Boundary terms in a cluster bound for the attractive Hubbard model on the honeycomb lattice at n = 1

Spin-½ electrons move on an infinite two-dimensional lattice with sites A and B in each cell. Each cell's bonds, with the far end's cell offset in brackets, are A–B, B–A(1,0), B–A(0,1). Each site has three bonds.

  H = −Σ_bonds t T_ij + Σ_sites (U/2) q_i²,

with T_ij = Σ_σ (c†_iσ c_jσ + h.c.) and q_i = n_i − 1. Here t = 1 and U = −1. There is n = 1 electron per site, and e is the ground-state energy per site.

Take the cluster A01 B01 A02 B10 A11 B11, with sites numbered 1 to 6 in that order. Sites are named by position, so B10 is site B of cell (1,0). Which equalities between the means of equivalent operators raise its lower bound on e most, starting from equal weights?

Bounds are rounded outwards (lower ones down, upper ones up). Gaps and percentages come from the printed numbers.

Averaging a ground state over the lattice's symmetries keeps its energy and gives equivalent terms equal means. All sites are equivalent. So if a cluster operator h has the same total coefficient, for each type of term, as one cell of H, then 2e = ⟨h⟩, which is at least the lowest level λ of h over all sectors of particle number and Sᶻ. Particle–hole symmetry makes a chemical potential unnecessary. A cluster's means refer to the lowest state of h, or to a mixture if there are several. The cluster has the bonds 12 23 25 45 56. Equal weights give
  h = −0.6(T_12 + T_23 + T_25 + T_45 + T_56) − (1/6)(q_1² + q_2² + q_3² + q_4² + q_5² + q_6²),
and e ≥ −2.1040. The largest sector has 400 states. Some of the means that should agree are (uncertified)
  q_1² 0.681, q_2² 0.534;
  T_12 1.321, T_25 0.676.

Upper bounds come from trial states. Uncorrelated sites, filled at random so as to minimize just the on-site terms, have energy −0.5. A Hartree–Fock state with no appreciable local spins and about equal densities on all sites gives e ≤ −1.8244. Separate strips holding 11/12 of the bonds, in matrix-product states of bond dimension 50, give e ≤ −1.6003. A gap is the distance from a lower bound to −1.8244, relative to the energy −0.5 + 1.8244 = 1.3244 gained over the uncorrelated sites.

If operators F and G are equivalent in the lattice, a multiple of F − G may be added to h, and the best one forces ⟨F⟩ = ⟨G⟩. Below, operators are averaged over the permutations generated by (4 6), (1 3) and (1 4)(2 5)(3 6). We write S_i for the spin at i, X_ij = Σ_σ (c†_iσ c_jσ + h.c.)(n_i,−σ − ½), Y_ij = Σ_σ (c†_iσ c_jσ + h.c.)(n_i,−σ − n_j,−σ)² and S_ij = ½ c†_i σ c_j + h.c. (σ being the Pauli matrices). For the five types of operator whose means disagree most, among simple ones on up to three orbitals, imposing just the most violated relation gives
  T_12 − T_25, with mean 0.645: e ≥ −2.0425;
  Y_12 − Y_25, with mean 0.617: e ≥ −2.0417;
  q_1² T_23 − q_1² T_25, with mean 0.576: e ≥ −2.0261;
  X_24 − X_13, with mean 0.221: e ≥ −2.0694;
  q_2 q_5 − q_1 q_2, with mean 0.198: e ≥ −2.0714.
Each step below makes such trials and keeps the best, reoptimizing all coefficients. An arrow is a translation, and ~ another symmetry.
step | F | G | their sites | ⟨F⟩, ⟨G⟩ before | both after | lower bound | its rise as a share of the starting gap
1 | q_1² T_23 | q_1² T_25 | A01 B01 A02 ~ A01 B01 A11 | 1.052, 0.476 | 0.883 | −2.0261 | 28%
2 | q_1² q_3² | q_1² q_5² | A01 A02 ~ A01 A11 | 0.516, 0.380 | 0.283 | −2.0230 | 1.1%
3 | T_12 | T_25 | A01 B01 ~ B01 A11 | 1.232, 0.929 | 1.144 | −2.0016 | 7.7%
4 | q_1² T_23 | q_2² T_45 | A01 B01 A02 ~ B01 B10 A11 | 0.690, 0.624 | 0.641 | −1.9958 | 2.1%
5 | S_2·S_13 | S_2·S_15 | B01 A01 A02 ~ B01 A01 A11 | −0.218, −0.231 | −0.228 | −1.9949 | 0.3%
6 | S_2·S_46 | S_1·S_35 | B01 B10 B11 ~ A01 A02 A11 | 0.005, −0.011 | −0.001 | −1.9946 | 0.1%
7 | X_15 | X_24 | A01 A11 ~ B01 B10 | 0.004, −0.005 | −0.002 | −1.9944 | 0.1%
8 | S_1·S_5 | S_1·S_3 | A01 A11 ~ A01 A02 | −0.007, −0.012 | −0.002 | −1.9942 | 0.1%
9 | X_13 | X_24 | A01 A02 ~ B01 B10 | 0.003, −0.001 | −0.0002 | −1.9942 | 0%

Steps 1, 2, 4, 5, 6, 7, 8 and 9 bring in operators that h did not contain. Rounded to three decimals, the final certificate adds to h
  −0.196(q_1² T_23 − q_1² T_25) + 0.036(q_1² q_3² − q_1² q_5²) + 0.562(T_12 − T_25) + 0.373(q_1² T_23 − q_2² T_45) + 0.274(S_2·S_13 − S_2·S_15) + 0.149(S_2·S_46 − S_1·S_35) + 0.065(X_15 − X_24) + 0.116(S_1·S_5 − S_1·S_3) + 0.035(X_13 − X_24).
With 0, 1, 2, … electrons the lowest levels are about −1.00, −2.17, −3.41, −3.64, −3.988, −3.988, −3.988, −3.988, −3.988, −3.64, −3.41, −2.17, −1.00. The proved minimum gives e ≥ −3.9885/2 ≥ −1.9943. A separate certificate, not shown, has less rounded coefficients, and its own minimum over all particle numbers gives −1.9942.

Optimizing the weights of H's terms imposes 2 relations and gives −1.9971. Whole families, with P_ij = c†_i↑ c†_i↓ c_j↓ c_j↑ + h.c. and R_kij = c†_k↑ c†_k↓ (c_i↓ c_j↑ + c_j↓ c_i↑) + h.c., add to that:
family | more relations | lower bound | share of that gap closed
+ q_k² S_i·S_j | 4 | −1.9954 | 1.0%
+ X_ij | 2 | −1.9954 | 1.0%
+ S_i·S_j | 2 | −1.9955 | 0.9%
+ q_k² T_ij | 2 | −1.9955 | 0.9%
+ P_ij | 2 | −1.9956 | 0.9%
+ q_i q_j | 2 | −1.9960 | 0.6%
+ S_k·S_ij | 2 | −1.9968 | 0.2%
+ R_kij | 2 | −1.9969 | 0.1%
+ q_k T_ij | 2 | −1.9970 | 0.1%
+ the families on up to two orbitals together | 11 | −1.9942 | 1.7%
+ the families on up to three orbitals together | 23 | −1.9941 | 1.7%
The first eight families' largest mismatches at the optimized weights are q_2² S_1·S_5 −0.020 against q_2² S_1·S_3 −0.046; X_15 0.012 against X_13 −0.084; S_1·S_5 −0.004 against S_1·S_3 −0.045; q_1² T_23 0.689 against q_1² T_25 0.634; P_13 0.060 against P_15 0.007; q_1 q_3 0.060 against q_1 q_5 0.007; S_2·S_13 −0.217 against S_2·S_15 −0.224; R_213 0.377 against R_215 0.362.
The families q_i² q_j² and Y_ij, with three relations in all, gain next to nothing alone and have no row. The last row took 0.4 s from a warm start, and the nine chosen relations reach 99.9% of its gain over their starting point.

The gap 0.1697 of the best bound splits among the terms of H by the difference of their uncertified means:
term | coefficient per site | mean in the bound | in the best trial state | part of the gap
q_i² | −0.5 | 0.548 | 0.500 | 0.024
T_ij | −1.5 | 1.147 | 1.050 | 0.146

Result: −1.9941 ≤ e ≤ −1.8244, a gap of 13%. The lower bound comes from adding the families on up to three orbitals together, by a separate certificate that is not shown.